Closed-walk bounds for the Γ-matrix Kitaev model on a four-coordinated hexagonal net, K = (1, 1, 1)

Spins 3/2, each with five anticommuting Hermitian matrices Γ that square to 1, sit on an infinite four-coordinated hexagonal net. Its 3D cell has twelve sites (A1 to A12), and A11(1,0,0) is A11 shifted by (1,0,0) cells. Each cell's 24 bonds form three symmetry classes:
class 1, K₁ = 1: A1–A3, A1–A4, A2–A5, A2–A11(1,0,0), A3–A6, A4–A8(0,0,1), A5–A10, A6–A7, A7–A8, A9–A10, A9–A12, A11–A12(−1,0,1) (making chains)
class 2, K₂ = 1: A1–A2, A3–A5, A4–A11(1,0,0), A6–A10, A7–A9, A8–A12 (making dimers)
class 3, K₃ = 1: A1–A11, A2–A3(1,1,0), A4–A12(0,1,1), A5–A6(0,1,0), A7–A10(1,0,0), A8–A9(1,1,0) (making dimers)
A site uses a different Γ for each of its bonds in H = Σ K ΓᵢΓⱼ. Bound the ground-state energy per site, e, without assuming a flux sector.

Bounds are rounded outwards (lower ones down, upper ones up), and any percentage after “over” down. Gaps come from the printed bounds.

Kitaev's mapping turns H into free Majorana fermions with conserved bond signs uᵢⱼ = −uⱼᵢ = ±1. For the best signs, e = −⟨|ε|⟩/2, averaged over the eigenvalues ε of Mᵢⱼ = iKuᵢⱼ. Row sums show |ε| ≤ 4. The moments μₙ = ⟨εⁿ⟩ count closed walks, and odd loops cancel against their reverses. Let w₁, w₂, w₃ be the mean product of iu around these loops, from −1 (π flux) to 1:
w₁: A1–A2–A5–A3, six squares a cell
w₂: A1–A2–A5–A10–A6–A3, six hexagons a cell
w₃: A1–A2–A5–A10–A9–A7–A6–A3, six octagons a cell
With ΣK² = 4 at A1,
  μ₂ = 4
  μ₄ = 28 + 4w₁
  μ₆ = 232 + 72w₁ + 6w₂
  μ₈ = 2096 + 1008w₁ + 152w₂ + 8w₃

Cauchy–Schwarz gives e ≥ −√μ₂/2 ≥ −1.0000. An even polynomial that touches t = |ε| from above at 3/2 and 5/2 uses more:
  17775 + 15244t² − 1328t⁴ + 64t⁶ − 30720t = (2t − 3)²(2t − 5)²(79 + 32t + 4t²) ≥ 0.
Averaging gives 30720⟨|ε|⟩ ≤ 56415 − 704w₁ + 384w₂, which is at most 57503, at w₁ = −1 and w₂ = 1. So e ≥ −57503/61440 > −0.9360.

For a trial sector, take u = 1 along each bond as listed, but −1 on A2–A11(1,0,0), A3–A5, A8–A12, A2(0,1,0)–A5(0,1,0), A5(0,1,0)–A10(0,1,0), A9(0,1,0)–A12(0,1,0), A4(0,1,0)–A11(1,1,0) and A7(0,1,0)–A10(1,1,0), repeated by (1,2,0), (1,0,0) and (0,0,1). Then w₁ = −1, w₂ = 1 and w₃ = −1, and this sector has μ₄ = 24 and μ₆ = 166. Hölder's inequality gives e ≤ −√(μ₂³/μ₄)/2 ≤ −0.8164, and polynomials under |ε| of degree 8, 12 and 32 give −0.8829, −0.9082 and −0.9213. An uncertified band sum is −0.9215.

Any even polynomial above |ε| on [0, 4] bounds e from below once every loop is given its worst flux. A linear program picks one of each degree, and Sturm's theorem checks it. An entry keeps the bound of an earlier polynomial, of the same or a lower degree, where that is higher. The last two columns describe the uncertified optimum, and like the gap they use the loop relations.
degree | loop types | e ≥ | with loop relations | relative gap to −0.9213 | touches at t | w₁, w₂, w₃
2 | 0 | −1.0000 | −1.0000 | 8.5% | 2.0 | –
4 | 1 | −0.9701 | −0.9701 | 5.3% | 1.8, 4.0 | −1
6 | 2 | −0.9328 | −0.9328 | 1.2% | 1.2, 2.7 | −1, 1
8 | 3 | −0.9295 | −0.9295 | 0.89% | 1.2, 2.6, 4.0 | −1, 1, −1
10 | 20 | −0.9278 | −0.9236 | 0.25% | 1.0, 2.2, 2.9 | −1, 1, −1
12 | 91 | −0.9278 | −0.9231 | 0.20% | 0.9, 2.1, 2.9, 4.0 | −1, 1, −1
14 | 391 | −0.9278 | −0.9222 | 0.098% | 0.9, 1.9, 2.6, 3.0 | −1.00, 1, −1.00
The 9824 loop relations at degree 14 are among the linear inequalities that follow when two loops' signs fix that of a third.

The best lower bound is the table's entry for degree 14 with loop relations, from a separate polynomial that isn't printed. So −0.9222 ≤ e ≤ −0.9213. At degree 14 with the loop relations, w₁ ≥ −0.95 would force e ≥ −0.9211, so over 97% of those squares have π flux; and w₂ ≤ 0.93 would force e ≥ −0.9211, so over 96% of those hexagons have zero flux; and w₃ ≥ −0.91 would force e ≥ −0.9212, so over 95% of those octagons have π flux.